Which solvable potential comes closest to the exponential-cosine screened Coulomb potential?

In the continuum in three dimensions, H = −½∇² + V(r) in atomic units, with V(r) = −e^(−0.02r) cos(0.02r)/r. With n radial nodes, bound the levels (n = 0, ℓ = 0), (n = 0, ℓ = 1), (n = 1, ℓ = 0) and (n = 2, ℓ = 0) by pointwise comparison with solvable potentials. Errors, in brackets, are relative to the binding energy.

Bounds are rounded outwards (lower ones down, upper ones up); bounds on U − W may have an extra margin. Errors and the gap come from the printed numbers.

Let U be V plus the centrifugal term. If U − W ≥ c everywhere, min–max puts each level above c plus W's level, and U − W ≤ c puts it below. Each c is proved in interval arithmetic, for rounded parameters. Only some of the forms tried are listed. On each side the last is the best, leaving aside any that barely improves on a simpler one or whose fitted range far exceeds the state's radius. Errors are measured from the middle of the node count's interval.

For n = 0, ℓ = 0, U = −e^(−0.02r) cos(0.02r)/r, and a validated node count gives −0.48000781 < E < −0.48000780.
- The Coulomb form, W = ½[s(s − 1)/r² − b/r], has the level ½[−b²/(2n + 2s)²]. With s = 1 and b = 2: W = −1/r and U − W ≥ 0, tightest at r = ∞. Adding ½[−(2/2)²] ≈ −0.5000 gives E ≥ −0.500 (4.2%).
- Kratzer, with s = 0.99 and b = 1.96: W = −0.00495/r² − 0.98/r and U − W ≥ −0.0003, tightest at r ≈ 0.50 and ∞. Adding ½[−(1.96/1.98)²] ≈ −0.4900 gives E ≥ −0.491 (2.3%).
- The Eckart form, W = ½[s(s − 1)α²/sinh²(αr) − bα coth(αr)], has the level ½[−b²/(2n + 2s)² − α²(n + s)²] if b > 2α(n + s)². With α = 0.02, s = 1 and b = 2: W = −0.02 coth(0.02r) and U − W ≥ 0.01999, tightest at r ≈ 0 and 270. Adding ½[−(2/2)² − 0.02²] ≈ −0.500200 gives E ≥ −0.48021 (0.042%).
- The oscillator form, W = ½[s(s − 1)/r² + b²r²], has the level ½[b(4n + 2s + 1)]. With s = 1 and b = 0.301: W = 0.0453005r² and U − W ≤ −0.6537, tightest at r ≈ 2.2. Adding ½[0.301·3] ≈ 0.4515 gives E ≤ −0.202 (58%).
- Coulomb, with s = 1 and b = 2: W = −1/r and U − W ≤ 0.02000001, tightest at r = 0. Adding ½[−(2/2)²] ≈ −0.50000000 gives E ≤ −0.4799999 (0.0016%).
- From above, the search found no gain from moving s away from 1 in the Coulomb and oscillator forms.
The gap is 0.044%. This is how far the two best curves lie from U:
r | 0.28 | 0.66 | 1.3 | 2.4 | 3.8
probability inside r | 2% | 15% | 48% | 86% | 98%
Eckart, below | 0.000047 | 0.000097 | 0.000179 | 0.000315 | 0.000479
Coulomb, above | 2×10⁻⁷ | 0.000001 | 0.000004 | 0.000015 | 0.000037

For n = 0, ℓ = 1, U = −e^(−0.02r) cos(0.02r)/r + 1/r², and a validated node count gives −0.1050747 < E < −0.1050746.
- Kratzer, with s = 1.88 and b = 1.76: W = 0.8272/r² − 0.88/r and U − W ≥ −0.00086, tightest at r ≈ 2.9. Adding ½[−(1.76/3.76)²] ≈ −0.10955 gives E ≥ −0.1105 (5.2%).
- Eckart, with α = 0.022, s = 2 and b = 2.01: W = 0.000484/sinh²(0.022r) − 0.02211 coth(0.022r) and U − W ≥ 0.021874, tightest at r ≈ 6.2. Adding ½[−(2.01/4)² − 0.044²] ≈ −0.127221 gives E ≥ −0.10535 (0.26%).
- Oscillator, with s = 2 and b = 0.0637: W = 1/r² + 0.002028845r² and U − W ≤ −0.2193, tightest at r ≈ 6.3. Adding ½[0.0637·5] ≈ 0.1593 gives E ≤ −0.060 (43%).
- Coulomb, with s = 2 and b = 2: W = 1/r² − 1/r and U − W ≤ 0.02, tightest at r = 0. Adding ½[−(2/4)²] ≈ −0.1250000 gives E ≤ −0.105000 (0.071%).

For n = 1, ℓ = 0, U = −e^(−0.02r) cos(0.02r)/r, and a validated node count gives −0.1051036 < E < −0.1051035.
- Coulomb, with s = 1 and b = 2: W = −1/r and U − W ≥ 0, tightest at r = ∞. Adding ½[−(2/4)²] ≈ −0.1250 gives E ≥ −0.125 (19%).
- Kratzer, with s = 0.96 and b = 1.92: W = −0.0192/r² − 0.96/r and U − W ≥ −0.0009, tightest at r ≈ 0.96 and ∞. Adding ½[−(1.92/3.92)²] ≈ −0.1200 gives E ≥ −0.121 (15%).
- Eckart, with α = 0.022, s = 1 and b = 2.01: W = −0.02211 coth(0.022r) and U − W ≥ 0.021714, tightest at r ≈ 6.2. Adding ½[−(2.01/4)² − 0.044²] ≈ −0.127221 gives E ≥ −0.10551 (0.39%).
- Coulomb, with s = 1 and b = 2: W = −1/r and U − W ≤ 0.02, tightest at r = 0. Adding ½[−(2/4)²] ≈ −0.125000 gives E ≤ −0.10500 (0.099%).
- Eckart, with α = 0.0098, s = 1 and b = 2: W = −0.0098 coth(0.0098r) and U − W ≤ 0.0201026, tightest at r ≈ 6.6. Adding ½[−(2/4)² − 0.0196²] ≈ −0.1251921 gives E ≤ −0.105089 (0.014%).

For n = 2, ℓ = 0, U = −e^(−0.02r) cos(0.02r)/r, and a validated node count gives −0.0360252 < E < −0.0360251.
- Coulomb, with s = 1 and b = 2: W = −1/r and U − W ≥ 0, tightest at r = ∞. Adding ½[−(2/6)²] ≈ −0.05556 gives E ≥ −0.0556 (54%).
- Kratzer, with s = 0.93 and b = 1.9: W = −0.03255/r² − 0.95/r and U − W ≥ 0, tightest at r ≈ 1.3 and ∞. Adding ½[−(1.9/5.86)²] ≈ −0.05256 gives E ≥ −0.0526 (46%).
- Eckart, with α = 0.023, s = 1 and b = 2.02: W = −0.02323 coth(0.023r) and U − W ≥ 0.022509, tightest at r ≈ 8.5. Adding ½[−(2.02/6)² − 0.069²] ≈ −0.059053 gives E ≥ −0.03655 (1.5%).
- Coulomb, with s = 1 and b = 1.99: W = −0.995/r and U − W ≤ 0.01926, tightest at r ≈ 10. Adding ½[−(1.99/6)²] ≈ −0.055001 gives E ≤ −0.03574 (0.79%).
- Eckart, with α = 0.013, s = 1 and b = 2: W = −0.013 coth(0.013r) and U − W ≤ 0.020336, tightest at r ≈ 13. Adding ½[−(2/6)² − 0.039²] ≈ −0.0563161 gives E ≤ −0.035980 (0.13%).

By these comparisons, the step from (n = 1, ℓ = 0) up to (n = 0, ℓ = 1) is between −0.00027 and 0.00051, which leaves their order open.